Ising model on the hexagonal lattice of chains, with J₁, J₂, W and h

The infinite hexagonal lattice of chains consists of the integer points (x, y, z), with metric R² = 3x² + 3xy + 3y² + 2z². Each site has a spin σ = ±1, and H = Σ J σᵢσⱼ + Σ W σᵢσⱼσₖ − Σ h σᵢ, counting each pair once, with couplings labelled by symmetry class. W acts on every image of the right triangle (0,0,0), (1,0,0), (0,0,1) (12 per site).

class | R² | example | pairs per site
1 | 2 | (0,0,0) to (0,0,1) | 1
2 | 3 | (0,0,0) to (1,0,0) | 3

Bound the ground-state energy per site, E₀, for (J₁, J₂, W, h) = (−5, 4, 1, 3), (5, 3, 1, 1) and (−3, 3, −1, 1).

With spatial averages M = ⟨σ⟩, C = ⟨σᵢσⱼ⟩ and T = ⟨σᵢσⱼσₖ⟩, the energy per site is E = J₁C₁ + 3J₂C₂ + 12WT − hM. An inequality that holds in every state of a small cluster can be averaged over all the cluster's symmetry images. That makes it a linear constraint on these moments in any configuration, periodic or not. Below, a, b, c, … are the values on a cluster's sites, in order, and brackets give the classes of their pairs. Each step adds a constraint that the last optimum violates, and minimizes E again. The steps were picked from a wider search, with the final certificate known.

For (−5, 4, 1, 3), E = −3M − 5C₁ + 12C₂ + 12T. Term by term, E ≥ −32 at the moments (M, C₁, C₂, T) = (1, 1, −1, −1).
On the pair a (0,0,0), b (1,0,0) [in class 2], L₁ = ⟨(1−a)(1−b)⟩ = 1 − 2M + C₂ ≥ 0. It was −2 at the last optimum; now linear programming gives E ≥ −29 at (0, 1, −1, −1).
On the equilateral triangle a (0,0,0), b (1,0,0), c (0,1,0) [all pairs in class 2], ⟨(a+b+c)²⟩ = 3 + 6C₂ ≥ 1, as the sum is odd, so L₂ = 1 + 3C₂ ≥ 0. It was −2; now E ≥ −22 at (1/3, 1, −1/3, −1).
On (0,0,0), (1,0,0), (0,0,1) [ac in class 1; abc in T], ⟨(1−a)(1−b)(1+c) + (1+a)(1−b)(1−c)⟩ = 2 − 2M − 2C₁ + 2T, so L₃ = 1 − M − C₁ + T ≥ 0. It was −4/3; now E ≥ −18 at (−1, 1, −1/3, −1).
On (0,0,0), (1,0,0), (0,0,1) [ab in class 2; abc in T], ⟨(1−a)(1−b)(1+c) + (1+a)(1+b)(1+c)⟩ = 2 + 2M + 2C₂ + 2T, so L₄ = 1 + M + C₂ + T ≥ 0. It was −4/3; now E ≥ −46/3 at (1/3, −1/3, −1/3, −1).
On the rectangle a (0,0,0), b (1,0,0), c (0,0,1), d (1,0,1), add these lines, whose means follow the arrows:
  ab + cd → 2C₂
  abc + abd + acd + bcd → 4T
Over 2⁴ states the least sum is −2, so L₅ = 1 + C₂ + 2T ≥ 0. It was −4/3; now E ≥ −12 at (−1/3, 1, −1/3, −1/3).
The certificate is E + 12 = (5/2)L₂ + 5L₃ + 2L₄ + (5/2)L₅, in which no term is negative. From above, a search of periodic cells suggests σ = +1 only where x − y ≡ 0 mod 3 (3-site cell). Per cell 0 of 3 and 6 of 9 pairs are antiparallel, which matches the optimum, so E₀ = −12.
Relative to the ordering energy (a uniformly random configuration’s energy minus this one’s), 12, the gap went 167%, 142%, 83%, 50%, 28%, 0, and dropping one constraint reopens it to 42% (L₂), 17% (L₃) or 28% (L₅). Dropping just L₄ costs nothing. As T = −1/3 − (1/6)L₂ + (1/2)L₅, any configuration within ε of E₀ has −1/3 − (1/15)ε ≤ T ≤ −1/3 + (1/5)ε.

For (5, 3, 1, 1), E = −M + 5C₁ + 9C₂ + 12T. With L₁ to L₅, E ≥ −37/3 at (1/3, −1, −1/3, −1/3).
On (0,0,0), (0,0,1) [in class 1], L₆ = ⟨(1−a)(1−b)⟩ = 1 − 2M + C₁ ≥ 0. It was −2/3; now E ≥ −12 at (0, −1, −1/3, −1/3).
On the sites of L₃, ⟨(1−a)(1+b)(1−c) + (1+a)(1+b)(1+c)⟩ = 2 + 2M + 2C₁ + 2T, so L₇ = 1 + M + C₁ + T ≥ 0. It was −1/3; now E ≥ −11 at (1/9, −7/9, −1/3, −1/3).
On the sites of L₅, add:
  ac + bd → 2C₁
  abc + abd + acd + bcd → 4T
Over 2⁴ states the least sum is −2, so L₈ = 1 + C₁ + 2T ≥ 0. It was −4/9; now E ≥ −9 at (1/3, −1/3, −1/3, −1/3).
The certificate is E + 9 = (1/2)L₁ + (5/2)L₂ + L₅ + 5L₈. Take σ = −1 only where x − y − z ≡ 0 mod 3 (3-site cell). Per cell 2 of 3 and 6 of 9 pairs are antiparallel, which matches the optimum, so E₀ = −9.
Relative to the ordering energy, 9, the gap went 37%, 33%, 22%, 0, and dropping one constraint reopens it to 56% (L₂), 4.9% (L₅) or 22% (L₈). Dropping just L₁ costs nothing. For general couplings the multipliers are h/2 on L₁, (2J₁ + 6J₂ − 12W − h)/6 on L₂, 6W − J₁ on L₅ and J₁ on L₈. Varying h alone, the proof holds for 0 ≤ h ≤ 16.

For (−3, 3, −1, 1), E = −M − 3C₁ + 9C₂ − 12T. With L₁ to L₈, E ≥ −55/3 at (1/3, 1, −1/3, 1).
On the sites of L₃, ⟨(1−a)(1+b)(1+c) + (1+a)(1+b)(1−c)⟩ = 2 + 2M − 2C₁ − 2T, so L₉ = 1 + M − C₁ − T ≥ 0. It was −2/3; now E ≥ −49/3 at (1/3, 1/3, −1/3, 1).
On the sites of L₄, ⟨(1−a)(1−b)(1−c) + (1+a)(1+b)(1−c)⟩ = 2 − 2M + 2C₂ − 2T, so L₁₀ = 1 − M + C₂ − T ≥ 0. It was −2/3; now E ≥ −41/3 at (−1/3, −1/3, −1/3, 1).
On the sites of L₅, add:
  ab + cd → 2C₂
  −(abc + abd + acd + bcd) → −4T
Over 2⁴ states the least sum is −2, so L₁₁ = 1 + C₂ − 2T ≥ 0. It was −4/3; now E ≥ −31/3 at (1/3, 1, −1/3, 1/3).
The certificate is E + 31/3 = (1/2)L₁ + (5/6)L₂ + 6L₁₁ + 3(1 − C₁). Take σ = −1 only where x − y ≡ 0 mod 3 (3-site cell). Per cell 0 of 3 and 6 of 9 pairs are antiparallel, which matches the optimum, so E₀ = −31/3.
Relative to the ordering energy, 31/3, the gap went 77%, 58%, 32%, 0, and dropping one constraint reopens it to 16% (L₂) or 32% (L₁₁). Dropping just L₁ costs nothing. For general couplings the multipliers are h/2 on L₁, (6J₂ + 12W − h)/6 on L₂, −6W on L₁₁ and −J₁ on (1 − C₁). Varying h alone, the proof holds for 0 ≤ h ≤ 6. Above 6 the structure is beaten by σ = +1 everywhere, with moments (1, 1, 1, 1).

The searches whose results were kept took 1 s.